Temple and Schur bounds for Fe₄Gd as a cubane with a dangling site

Sites 1, 2, 3, 4 are Fe³⁺ (s = 5/2); site 5 is Gd³⁺ (s = 7/2). H = Σ J Sᵢ·Sⱼ over 7 bonds (model values, cm⁻¹):
J = 30 on 1–4, 3–4
J = 25 on 2–4
J = 10 on 1–2, 1–3, 2–3
J = 1 on 4–5
Bound E(S), the lowest energy of total spin S, and find the ground state's spin.

Bounds are rounded outwards (lower ones down, upper ones up), and the squared elements w and the terms of Schur's sum are rounded up. Errors and differences come from the printed numbers.

With S(…) summing spins, H is H₀ = 10 S₁·S₃ + 10 S(1,3)·S₂ + 30 S(1,2,3)·S₄ plus V = −5 S₂·S₄ + S₄·S₅. If S(1,3), S(1,2,3) and S(1,2,3,4) have spins a, b and c, H₀ has Kambe's levels ε = −10 b(b+1) + 15 c(c+1) − 262.5. Piece by piece,
  −5 S₂·S₄ ≥ −5×(5/2)×(5/2) = −31.25
  S₄·S₅ ≥ −(5/2)×(7/2 + 1) = −11.25
So V ≥ −31.25 − 11.25 = −42.5.

By Weyl, a sector's nth level is at least its nth ε − 42.5; ρ is this bound for n = 2. Its first Kambe state has ⟨H⟩ = η ≥ E, where each bond of V adds J × projection factors × the dot product of the groups it joins. V's squared elements w to other states follow from 6j symbols, and only nonzero ones are listed. Temple gives E ≥ η − Σw/(ρ − η) if η < ρ. The Schur complement gives E ≥ L if L < ρ and Σ w/(ε − 42.5 − L) ≤ η − L.

S = 17/2, 56 multiplets: (a, b, c) = (5, 15/2, 5) at ε = −450, (4, 13/2, 5) at −300, (5, 13/2, 5) at −300, (5, 15/2, 6) at −270, …
  η = −450 − 5×(1/3)×(−85/4) + 1×(−5/12)×(35/2) = −421.875, and ρ = −342.5.
  To (5, 13/2, 5) at −300: w = 5²×200/63 < 79.37
  To (5, 15/2, 6) at −270: w < 16.61
  Temple: E ≥ −421.875 − 95.98/79.375 ≥ −423.085.
  Schur: L = −423.012 works, as 79.37/80.512 + 16.61/110.512 ≤ 0.9859 + 0.1504 = 1.1363 ≤ 1.137.

S = 15/2, 80 multiplets: (a, b, c) = (4, 13/2, 4) at ε = −450, (5, 13/2, 4) at −450, (5, 15/2, 5) at −450, (3, 11/2, 4) at −320, …
  η = −450 − 5×(5/13)×(−75/4) + 1×(−1/2)×14 = −21889/52, between −420.9424 and −420.9423. The lowest ε is degenerate, so Weyl's E ≥ −492.5 stands.

S = 13/2, 104 multiplets: (a, b, c) = (4, 13/2, 4) at ε = −450, (5, 13/2, 4) at −450, (5, 15/2, 5) at −450, (3, 11/2, 3) at −440, …
  η = −450 − 5×(5/13)×(−75/4) + 1×(−1/2)×(13/2) = −10847/26, between −417.1924 and −417.1923. The lowest ε is degenerate, so Weyl's E ≥ −492.5 stands.

S = 11/2, 124 multiplets: (a, b, c) = (4, 13/2, 4) at ε = −450, (5, 13/2, 4) at −450, (5, 15/2, 5) at −450, (3, 11/2, 3) at −440, …
  η = −450 − 5×(5/13)×(−75/4) + 0 = −21525/52, between −413.9424 and −413.9423. The lowest ε is degenerate, so Weyl's E ≥ −492.5 stands.

Diagonalization certifies −422.54541 ≤ E(17/2) ≤ −422.54540. Errors from that upper end, relative to η − E ≈ −421.875 + 422.5454 = 0.6704, with Schur and Ritz keeping the lowest Kambe states exactly:
  Weyl: ≥ −492.5 (10435%)
  Temple: ≥ −423.085 (80%)
  1 state: ≥ −423.012 (70%), ≤ −421.875 (100%)
  3 states: ≥ −422.602 (8.4%), ≤ −422.446 (15%)
  7 states: ≥ −422.54565 (0.037%), ≤ −422.5442 (0.18%)
  9 states: ≥ −422.54543 (<0.01%), ≤ −422.54533 (0.010%)

For other spins Weyl gives E(1/2) ≥ −492.5 from (4, 13/2, 4), E(3/2) ≥ −492.5 from (4, 13/2, 4), E(5/2) ≥ −492.5 from (4, 13/2, 4), E(7/2) ≥ −492.5 from (4, 13/2, 4), E(9/2) ≥ −492.5 from (4, 13/2, 4), E(19/2) ≥ −312.5 from (5, 15/2, 6), and no less for the rest. That leaves S = 1/2, 3/2, 5/2, 7/2, 9/2, 11/2, 13/2, 15/2 and 17/2 open. With every sector diagonalized, E(13/2) ≤ −431.84 and any other spin has E ≥ −431.7944, so 13/2 is lowest, by at least 0.0456 cm⁻¹.